Binary alloy on the spinel cation lattice, with V₁, V₂, V₃, V₅, ε_A and ε_B

The infinite spinel cation lattice has sites (1,1,−3), (3,−1,−1) of type A and (0,0,0), (2,2,0), (2,0,2), (0,2,2) of type B, repeated with periods (4,4,0), (4,0,4) and (0,4,4), with metric R² = x² + y² + z². Each site has an occupation n = 0 or 1, and H = Σ V nᵢnⱼ, counting each pair once, with couplings labelled by symmetry class. A solute atom also costs ε_A on type A and ε_B on type B. A solute atom has n = 1, and a host atom n = 0.

class | R² | example | pairs per site
1 | 8 | (0,0,0) to (2,2,0), B–B | 2
2 | 11 | (−3,1,1) to (0,0,0), A–B | 4
3 | 12 | (−1,3,−1) to (−3,1,1), A–A | 2/3
5 | 27 | (5,1,1) to (0,0,0), A–B | 4

Bound the least energy per site E₀ at each concentration θ from 0 to 1, for (V₁, V₂, V₃, V₅, ε_A, ε_B) = (20, −10, −15, 7, 0, 19), (10, 6, 1, 3, 0, 10), (6, 5, −4, 2, 0, 1), (10, 7, 6, 3, 0, 5), (20, 13, 9, 6, 18, 0) and (3, 2, 2, 2, 0, 1).

With spatial averages θ = ⟨n⟩ and P = ⟨nᵢnⱼ⟩, the energy per site is E = 2V₁P₁ + 4V₂P₂ + (2/3)V₃P₃ + 4V₅P₅ + (1/3)ε_A θ_A + (2/3)ε_B θ_B. An inequality that holds in every state of a small cluster can be averaged over all the cluster's symmetry images. That makes it a linear constraint on these moments in any configuration, periodic or not. Below, a, b, c, … are the values on a cluster's sites, in order, and brackets give the classes of their pairs. Coexisting domains of two structures attain the chord between their points (θ, E). Kanamori's method proves a chord to be E₀ by writing E minus the chord as a sum of nonnegative terms. Overall θ = (θ_A + 2θ_B)/3.

For (20, −10, −15, 7, 0, 19), E = (38/3)θ_B + 40P₁ − 40P₂ − 10P₃ + 28P₅. A search of periodic cells suggests these structures, with moments (θ_A, θ_B, P₁, P₂, P₃, P₅):
I: the pure host; (0, 0, 0, 0, 0, 0); θ = 0, E = 0
II: solute atoms on type A and host atoms on type B; (1, 0, 0, 0, 1, 0); θ = 1/3, E = −10
III: solute atoms only where x − y + z ≡ 3, 4, 5 mod 8 (6-site cell, space group R-3m); (1, 1/4, 0, 1/4, 1, 1/4); θ = 1/2, E = −59/6
IV: host atoms only where x ≡ 0 mod 4 (6-site cell, space group Imma); (1, 1/2, 1/6, 1/2, 1, 1/2); θ = 2/3, E = −3
V: host atoms only where x + y − z ≡ 4 mod 8 (6-site cell, space group R-3m); (1, 3/4, 1/2, 3/4, 1, 3/4); θ = 5/6, E = 21/2
VI: the pure solute; (1, 1, 1, 1, 1, 1); θ = 1, E = 92/3

On the pair a (0,0,0), b (−3,1,1) [types BA; in class 2], L₁ = ⟨a(1−b)⟩ = θ_B − P₂ ≥ 0.
On the triangle a (3,−1,−1), b (0,0,0), c (5,1,1) [types ABA; ab in class 2; ac in 3; bc in 5], the integer N = b+c−a has ⟨N⟩ = θ_B and ⟨N²⟩ = 2θ_A + θ_B − 2P₂ − 2P₃ + 2P₅, so N(N−1) ≥ 0 gives L₂ = θ_A − P₂ − P₃ + P₅ ≥ 0.
Chord I–II is exact, as E + 30θ = 30L₁ + 10L₂ + (8/3)θ_B + 40P₁ + 18P₅ ≥ 0.
On (0,0,0), (5,1,1), (0,2,2) [types BAB; ac in 1; ab, bc in 5], (a+b+c−1)(a+b+c−2) ≥ 0 gives L₃ = 1 − θ_A − 2θ_B + P₁ + 2P₅ ≥ 0.
Chord II–III is exact, as E − (θ − 31/3) = (278/9)L₁ + (82/9)L₂ + (85/9)L₃ + (275/9)P₁ + (8/9)(1 − P₃) ≥ 0.
On (−1,3,−1), (−3,1,1) [types AA; in class 3], L₄ = ⟨(1−a)(1−b)⟩ = 1 − 2θ_A + P₃ ≥ 0.
On the regular tetrahedron a (0,0,0), b (2,2,0), c (2,0,2), d (0,2,2) [types BBBB; all pairs in class 1], N = a+b+c+d has ⟨N⟩ = 4θ_B and ⟨N²⟩ = 4θ_B + 12P₁, so (N−1)(N−2) ≥ 0 gives L₅ = 1 − 4θ_B + 6P₁ ≥ 0.
Chord III–IV is exact, as E − (41θ − 91/3) = 12L₁ + 28L₂ + 18L₄ + (20/3)L₅ + (17/3)(1 − θ_A) ≥ 0.
On the sites of L₅, N = a+b+c+d has ⟨N⟩ = 4θ_B and ⟨N²⟩ = 4θ_B + 12P₁, so (N−2)(N−3) ≥ 0 gives L₆ = 3 − 8θ_B + 6P₁ ≥ 0.
Chord IV–V is exact, as E − (81θ − 57) = 12L₁ + 28L₂ + 18L₄ + (20/3)L₆ + 19(1 − θ_A) ≥ 0.
On (0,0,0), (2,2,0) [types BB; in class 1], L₇ = ⟨(1−a)(1−b)⟩ = 1 − 2θ_B + P₁ ≥ 0.
Chord V–VI is exact, as E − (121θ − 271/3) = 12L₁ + 28L₂ + 18L₄ + 40L₇ + (97/3)(1 − θ_A) ≥ 0.

The formation energies E − (92/3)θ are −182/9 (II), −151/6 (III), −211/9 (IV) and −271/18 (V). A linear program at fixed θ also bounds E₀, starting from the range that the one-site moments leave each term alone (Fréchet's inequalities). The table gives its bound at the θ of II, III, IV and V as larger clusters are admitted, and the worst gap there, relative to the 62/3 by which III beats a random arrangement with the same θ, which has E = 65/6.

θ | 1/3 | 1/2 | 2/3 | 5/6 | gap
each term alone (Fréchet) | −112/9 | −56/3 | −29/3 | 21/2 | 43%
plus L on ≤ 3 sites | −10 | −59/6 | −29/3 | 21/2 | 32%
plus L on ≤ 4 sites | −10 | −59/6 | −3 | 21/2 | 0

For (10, 6, 1, 3, 0, 10), E = (20/3)θ_B + 20P₁ + 24P₂ + (2/3)P₃ + 12P₅. The candidates are:
I: θ = 0, E = 0
VII: solute atoms only where x ≡ 1 mod 4 (6-site cell, space group F-43m); (1/2, 0, 0, 0, 0, 0); θ = 1/6, E = 0
II: θ = 1/3, E = 2/3
III: θ = 1/2, E = 34/3
IV: θ = 2/3, E = 76/3
V: θ = 5/6, E = 128/3
VI: θ = 1, E = 190/3

Chord I–VII is exact, as E = (20/3)θ_B + 20P₁ + 24P₂ + (2/3)P₃ + 12P₅ ≥ 0.
Chord VII–II is exact, as E − (4θ − 2/3) = (2/3)L₄ + 4θ_B + 20P₁ + 24P₂ + 12P₅ ≥ 0.
On (0,0,0), (−3,1,1), (0,2,2) [types BAB; ac in 1; ab, bc in 2], (a+b+c−1)(a+b+c−2) ≥ 0 gives L₈ = 1 − θ_A − 2θ_B + P₁ + 2P₂ ≥ 0.
Chord II–III is exact, as E − (64θ − 62/3) = 6L₃ + (2/3)L₄ + 12L₈ + 2(1 − θ_A) + 2P₁ ≥ 0.
On the sites of L₁, L₉ = ⟨(1−a)(1−b)⟩ = 1 − θ_A − θ_B + P₂ ≥ 0.
On a (0,0,0), b (2,2,0), c (−3,1,1), d (2,0,2), e (0,2,2) [types BBABB; ab, ad, ae, bd, be, de in 1; ac, ce in 2; bc, cd in 5], N = a+b+c+d+e has ⟨N⟩ = θ_A + 4θ_B and ⟨N²⟩ = θ_A + 4θ_B + 12P₁ + 4P₂ + 4P₅, so (N−2)(N−3) ≥ 0 gives L₁₀ = 3 − 2θ_A − 8θ_B + 6P₁ + 2P₂ + 2P₅ ≥ 0.
On the sites of L₁₀, N = a+b+2c+d+e has ⟨N⟩ = 2θ_A + 4θ_B and ⟨N²⟩ = 4θ_A + 4θ_B + 12P₁ + 8P₂ + 8P₅, so (N−3)(N−4) ≥ 0 gives L₁₁ = 6 − 5θ_A − 12θ_B + 6P₁ + 4P₂ + 4P₅ ≥ 0.
Chord III–IV is exact, as E − (84θ − 92/3) = (2/3)L₄ + 12L₉ + (2/3)L₁₀ + (8/3)L₁₁ ≥ 0.
On (0,0,0), (5,1,1) [types BA; in class 5], L₁₂ = ⟨(1−a)(1−b)⟩ = 1 − θ_A − θ_B + P₅ ≥ 0.
On the sites of L₁₀, N = a+b+c+d+e has ⟨N⟩ = θ_A + 4θ_B and ⟨N²⟩ = θ_A + 4θ_B + 12P₁ + 4P₂ + 4P₅, so (N−3)(N−4) ≥ 0 gives L₁₃ = 6 − 3θ_A − 12θ_B + 6P₁ + 2P₂ + 2P₅ ≥ 0.
Chord IV–V is exact, as E − (104θ − 44) = (2/3)L₄ + (52/3)L₉ + (16/3)L₁₂ + (10/3)L₁₃ + (2/3)(1 − θ_A) ≥ 0.
Chord V–VI is exact, as E − (124θ − 182/3) = (2/3)L₄ + 20L₇ + 24L₉ + 12L₁₂ + 4(1 − θ_A) ≥ 0.
The formation energies E − (190/3)θ are −95/9 (VII), −184/9 (II), −61/3 (III), −152/9 (IV) and −91/9 (V).

For (6, 5, −4, 2, 0, 1), E = (2/3)θ_B + 12P₁ + 20P₂ − (8/3)P₃ + 8P₅. The candidates are:
I: θ = 0, E = 0
II: θ = 1/3, E = −8/3
III: θ = 1/2, E = 9/2
VIII: host atoms on type A and solute atoms on type B; (0, 1, 1, 0, 0, 0); θ = 2/3, E = 38/3
V: θ = 5/6, E = 149/6
VI: θ = 1, E = 38

Chord I–II is exact, as E + 8θ = (8/3)L₂ + 6θ_B + 12P₁ + (68/3)P₂ + (16/3)P₅ ≥ 0.
Chord II–III is exact, as E − (43θ − 17) = (8/3)L₂ + (8/3)L₃ + (25/3)L₈ + 6L₉ + P₁ ≥ 0.
Chord III–VIII is exact, as E − (49θ − 20) = (8/3)L₂ + (2/3)L₃ + (16/3)L₈ + 8L₉ + L₁₁ ≥ 0.
Chord VIII–V is exact, as E − (73θ − 36) = (8/3)L₂ + 6L₇ + (62/3)L₉ + (10/3)L₁₂ + L₁₃ ≥ 0.
Chord V–VI is exact, as E − (79θ − 41) = (5/3)L₂ + 12L₇ + (65/3)L₉ + (19/3)L₁₂ + (1 − P₃) ≥ 0.
The formation energies E − 38θ are −46/3 (II), −29/2 (III), −38/3 (VIII) and −41/6 (V).

For (10, 7, 6, 3, 0, 5), E = (10/3)θ_B + 20P₁ + 28P₂ + 4P₃ + 12P₅. The candidates are:
I: θ = 0, E = 0
VII: θ = 1/6, E = 0
II: θ = 1/3, E = 4
IX: solute atoms only where x + y + z ≡ 4 mod 8 (6-site cell, space group R-3m); (0, 3/4, 1/2, 0, 0, 0); θ = 1/2, E = 25/2
VIII: θ = 2/3, E = 70/3
X: host atoms only where x ≡ 1 mod 4 (6-site cell, space group F-43m); (1/2, 1, 1, 1/2, 0, 1/2); θ = 5/6, E = 130/3
VI: θ = 1, E = 202/3

Chord I–VII is exact, as E = (10/3)θ_B + 20P₁ + 28P₂ + 4P₃ + 12P₅ ≥ 0.
On the tetrahedron a (3,−1,−1), b (0,0,0), c (1,−3,1), d (2,0,2) [types ABAB; bd in 1; ab, ad, bc, cd in 2; ac in 3], N = a+b+c+d has ⟨N⟩ = 2θ_A + 2θ_B and ⟨N²⟩ = 2θ_A + 2θ_B + 2P₁ + 8P₂ + 2P₃, so (N−1)(N−2) ≥ 0 gives L₁₄ = 1 − 2θ_A − 2θ_B + P₁ + 4P₂ + P₃ ≥ 0.
On a (1,1,−3), b (−1,3,−1), c (−2,−2,0), d (0,0,0), e (2,2,0), f (−3,1,1), g (2,0,2), k (0,2,2) [types AABBBABB], add these lines, whose means follow the arrows:
  −(b + f) → −2θ_A
  −(d + e + g + k) → −4θ_B
  cd + de + dg + dk + eg + ek + gk → 7P₁
  ae + bd + be + bk + cf + df + fk → 7P₂
  bf → P₃
  ag + ak + bc + ef + fg → 5P₅
  bg − ac → 0, in a further class 5′, with R² = 27
Over 2⁸ states the least sum is −1, so L₁₅ = 1 − 2θ_A − 4θ_B + 7P₁ + 7P₂ + P₃ + 5P₅ ≥ 0.
Chord VII–II is exact, as E − (24θ − 4) = (5/3)L₁₄ + (7/3)L₁₅ + 2P₁ + 5P₂ + (1/3)P₅ ≥ 0.
On the sites of L₁₀, N = a+b+2c+d+e has ⟨N⟩ = 2θ_A + 4θ_B and ⟨N²⟩ = 4θ_A + 4θ_B + 12P₁ + 8P₂ + 8P₅, so (N−2)(N−3) ≥ 0 gives L₁₆ = 3 − 3θ_A − 8θ_B + 6P₁ + 4P₂ + 4P₅ ≥ 0.
Chord II–IX is exact, as E − (51θ − 13) = (4/3)L₃ + (2/3)L₈ + 4L₁₄ + (7/3)L₁₆ + (4/3)P₂ ≥ 0.
Chord IX–VIII is exact, as E − (65θ − 20) = 3L₃ + 3L₈ + (4/3)L₁₁ + (1/3)L₁₃ + 4L₁₄ ≥ 0.
On (−1,3,−1), (0,0,0), (−3,1,1) [types ABA; ab, bc in 2; ac in 3], (a+b+c−1)(a+b+c−2) ≥ 0 gives L₁₇ = 1 − 2θ_A − θ_B + 2P₂ + P₃ ≥ 0.
Chord VIII–X is exact, as E − (120θ − 170/3) = 20L₇ + (64/3)L₉ + 12L₁₂ + (10/3)L₁₇ + (2/3)P₃ ≥ 0.
Chord X–VI is exact, as E − (144θ − 230/3) = 4L₄ + 20L₇ + 28L₉ + 12L₁₂ + (38/3)(1 − θ_B) ≥ 0.
The formation energies E − (202/3)θ are −101/9 (VII), −166/9 (II), −127/6 (IX), −194/9 (VIII) and −115/9 (X).

For (20, 13, 9, 6, 18, 0), E = 6θ_A + 40P₁ + 52P₂ + 6P₃ + 24P₅. The candidates are:
I: θ = 0, E = 0
XI: solute atoms only where x − y − z ≡ 4 mod 8 (6-site cell, space group R-3m); (0, 1/4, 0, 0, 0, 0); θ = 1/6, E = 0
XII: solute atoms only where z ≡ 0 mod 4 (6-site cell, space group Imma); (0, 1/2, 1/6, 0, 0, 0); θ = 1/3, E = 20/3
IX: θ = 1/2, E = 20
VIII: θ = 2/3, E = 40
X: θ = 5/6, E = 81
VI: θ = 1, E = 128

Chord I–XI is exact, as E = 6θ_A + 40P₁ + 52P₂ + 6P₃ + 24P₅ ≥ 0.
On the sites of L₁₀, N = a+b+c+d+e has ⟨N⟩ = θ_A + 4θ_B and ⟨N²⟩ = θ_A + 4θ_B + 12P₁ + 4P₂ + 4P₅, so (N−1)(N−2) ≥ 0 gives L₁₈ = 1 − θ_A − 4θ_B + 6P₁ + 2P₂ + 2P₅ ≥ 0.
On a (3,−1,−1), b (0,0,0), c (2,2,0), d (1,−3,1), e (−3,1,1), f (2,0,2), g (0,2,2), k (−1,−1,3) [types ABBAABBA], add:
  −(d + e) → −2θ_A
  −(b + c + f + g) → −4θ_B
  bc + bf + bg + cf + cg + fg → 6P₁
  ab + ac + af + bd + be + df + eg + gk → 8P₂
  ad + ek → 2P₃
  cd + ce + dg + ef → 4P₅
  de − ak → 0, in a further class 6, with R² = 32
Over 2⁸ states the least sum is −1, so L₁₉ = 1 − 2θ_A − 4θ_B + 6P₁ + 8P₂ + 2P₃ + 4P₅ ≥ 0.
Chord XI–XII is exact, as E − (40θ − 20/3) = (7/3)L₅ + (4/3)L₁₈ + 3L₁₉ + (76/3)P₂ + (28/3)P₅ ≥ 0.
On the sites of L₁₉, add:
  −k − 2(d + e) → −5θ_A
  −2(b + c + f + g) → −8θ_B
  bc + bf + bg + cf + cg + fg → 6P₁
  ac + bd + be + bk + df + eg + fk + gk → 8P₂
  dk + ek → 2P₃
  cd + ce + dg + ef → 4P₅
  de − ak → 0, in class 6
Over 2⁸ states the least sum is −3, so L₂₀ = 3 − 5θ_A − 8θ_B + 6P₁ + 8P₂ + 2P₃ + 4P₅ ≥ 0.
Chord XII–IX is exact, as E − (80θ − 20) = 4L₂ + (5/3)L₆ + 5L₂₀ + (1/3)θ_A + 16P₂ ≥ 0.
Chord IX–VIII is exact, as E − (120θ − 40) = 10L₃ + 18L₈ + 2L₁₃ + 12P₂ + 6P₃ ≥ 0.
Chord VIII–X is exact, as E − (246θ − 124) = 40L₇ + 52L₉ + 24L₁₂ + 8(1 − θ_B) + 6P₃ ≥ 0.
Chord X–VI is exact, as E − (282θ − 154) = 6L₄ + 40L₇ + 52L₉ + 24L₁₂ + 32(1 − θ_B) ≥ 0.
The formation energies E − 128θ are −64/3 (XI), −36 (XII), −44 (IX), −136/3 (VIII) and −77/3 (X).

For (3, 2, 2, 2, 0, 1), E = (2/3)θ_B + 6P₁ + 8P₂ + (4/3)P₃ + 8P₅. The candidates are:
I: θ = 0, E = 0
VII: θ = 1/6, E = 0
XII: θ = 1/3, E = 4/3
IX: θ = 1/2, E = 7/2
VIII: θ = 2/3, E = 20/3
X: θ = 5/6, E = 44/3
VI: θ = 1, E = 24

Chord I–VII is exact, as E = (2/3)θ_B + 6P₁ + 8P₂ + (4/3)P₃ + 8P₅ ≥ 0.
On a (−2,0,−2), b (−1,3,−1), c (−2,−2,0), d (0,0,0), e (2,2,0), f (−3,1,1), g (2,0,2), k (0,2,2), l (−1,−1,3) [types BABBBABBA], add:
  −2(b + l) − 4f → −8θ_A
  −2(a + c + e + g + k) − 4d → −14θ_B
  2(ac + ad + cd + de + dg + dk + eg + ek + gk) → 18P₁
  4df + 2(ab + af + bd + be + cf + cl + dl + fk + gl) + bk + kl → 24P₂
  2(bf + fl) → 4P₃
  2(al + bc + ef + fg) → 8P₅
Over 2⁹ states the least sum is −4, so L₂₁ = 2 − 4θ_A − 7θ_B + 9P₁ + 12P₂ + 2P₃ + 4P₅ ≥ 0.
Chord VII–XII is exact, as E − (8θ − 4/3) = (2/3)L₂₁ + (16/3)P₅ ≥ 0.
Chord XII–IX is exact, as E − (13θ − 3) = (2/3)L₂ + L₂₀ + (2/3)P₂ + (10/3)P₅ ≥ 0.
Chord IX–VIII is exact, as E − (19θ − 6) = (91/24)L₃ + (5/24)L₁₃ + (23/24)L₁₄ + (15/4)P₂ + (3/8)P₃ ≥ 0.
Chord VIII–X is exact, as E − (48θ − 76/3) = 6L₇ + 8L₉ + 8L₁₂ + (10/3)(1 − θ_B) + (4/3)P₃ ≥ 0.
Chord X–VI is exact, as E − (56θ − 32) = (4/3)L₄ + 6L₇ + 8L₉ + 8L₁₂ + (26/3)(1 − θ_B) ≥ 0.
The formation energies E − 24θ are −4 (VII), −20/3 (XII), −17/2 (IX), −28/3 (VIII) and −16/3 (X).

The searches whose results were kept took 2 s.